Vibrational levels v = 0 to 6 of ⁹Be³⁵Cl⁺

The ¹Σ⁺ state of ⁹Be³⁵Cl⁺, not rotating, is modelled in cm⁻¹ on the whole line by

H = −5.293 d²/dx² + V, V = 46110y² − 1000y³ + 2000y⁴ − 900y⁵, y = 1 − e⁻ˣ < 1.

Here x = 1.5(r − 1.738) for a bond length r in Å, and the reduced mass 7.1655 u gives the kinetic coefficient K = 5.293. V was fitted to CCSD(T)/def2-TZVPP energies from 1.49 to 2.12 Å (rms error 2 cm⁻¹ about its unrounded minimum) and made to keep a single well outside that range; the rounded numbers define H.

Enclose the eigenvalues E₀ < … < E₆. Could a single Morse curve have these 7 levels? All claims are about this model, not about experiment.

Bounds, including derived ones and any figure marked "at least", are rounded outwards (lower ones down, upper ones up). Unless stated otherwise, widths and differences come from the printed numbers.

A lower bound on E₆ from a trial function needs one on E₇ first. The Morse curve M = 46100(y − 0.0005)² − 4 lies under V, since V − M ≈ 3.988 + 46.1y + 10y² − 1000y³ + 2000y⁴ − 900y⁵ is never negative for y ≤ 1 (Sturm's theorem). Its levels, 987.4479(v + ½) − 5.293(v + ½)² − 4, are lower bounds by the min–max principle: E₀ ≥ 488.4, E₁ ≥ 1465.2, E₂ ≥ 2431.5, E₃ ≥ 3387.2, E₄ ≥ 4332.3, E₅ ≥ 5266.8, E₆ ≥ 6190.7 and E₇ ≥ 7104.1.

As trial functions take φ_v = exp(−(92.96 − v)x − 93.55e⁻ˣ) L_v^(185.92 − 2v)(187.1e⁻ˣ), with L a Laguerre polynomial. They are the eigenfunctions of a Morse curve close to 46322(y − 0.000962)², and their mean energies ε and variances σ² are rational. Kato's inequalities, ε − σ²/(β − ε) ≤ E_v ≤ ε + σ²/(ε − α) for E_(v−1) ≤ α < ε < β ≤ E_(v+1), pass each level's best bound so far to its neighbour. Going down, the first step is 6205.0023 − 174.19/(7104.1 − 6205.0023) for E₆. Going up from E₀ ≤ 492.872, the first step is 1470.6371 + 64.05/977.7651 for E₁.

v | ε | σ² | lower | upper
0 | 492.8712 | 29.77 | 492.840 | 492.872
1 | 1470.6371 | 64.05 | 1470.570 | 1470.703
2 | 2438.1302 | 67.75 | 2438.059 | 2438.201
3 | 3395.3317 | 60.32 | 3395.267 | 3395.395
4 | 4342.2228 | 61.88 | 4342.156 | 4342.289
5 | 5278.7855 | 92.97 | 5278.685 | 5278.885
6 | 6205.0023 | 174.19 | 6204.808 | 6205.191

Lehmann's method uses all functions at once: if (H − λ)(H − 7104.1) is negative on a j-dimensional space, at least j levels lie between λ and 7104.1, and as at most 7 lie below that, E_(7−j) > λ. Take exp(−(86.96 + k)x − 93.55e⁻ˣ) for k = 0, …, N − 1, which span φ₀ to φ₆ at N = 7. With Ritz values from above, the widths for some of the levels, in parts per million of the fundamental (977.8 cm⁻¹), are as follows. The first row is the table above, and the others are taken before rounding. Only the first row's time includes optimizing the exponents.

functions | E₀ | E₁ | E₃ | E₄ | E₅ | E₆ | time
one each | 33 | 140 | 130 | 140 | 200 | 390 | 600 ms
N = 7 | <0.001 | 0.022 | 4.0 | 16 | 43 | 170 | 8 ms
N = 11 | <0.001 | <0.001 | <0.001 | <0.001 | 0.0023 | 0.014 | 10 ms
N = 15 | <0.001 | <0.001 | <0.001 | <0.001 | <0.001 | <0.001 | 20 ms

For v = 2 and 3, ε is provably below E_v (by up to 0.0065), so the mean alone would have been a false upper bound. The best of these enclosures for ⁹Be³⁵Cl⁺, rounded outwards, are:

v | E_v | E_v − 2E_(v−1) + E_(v−2)
0 | [492.84281, 492.84282] | –
1 | [1470.62992, 1470.62993] | –
2 | [2438.13502, 2438.13503] | [−10.28203, −10.28199]
3 | [3395.33823, 3395.33824] | [−10.30191, −10.30187]
4 | [4342.22036, 4342.22037] | [−10.32110, −10.32106]
5 | [5278.76282, 5278.76283] | [−10.33969, −10.33965]
6 | [6204.94767, 6204.94768] | [−10.35763, −10.35759]

A Morse spectrum has equal second differences, so these levels are not one. Extrapolating it from the lowest three gives 15E₂ − 24E₁ + 10E₀ for v = 6. That lies in [6205.33508, 6205.33557], and is too high by at least 0.38 cm⁻¹.

Gaps and ratios use the printed bounds unless stated. Intermediate decimals and uncertified values are each rounded from full precision.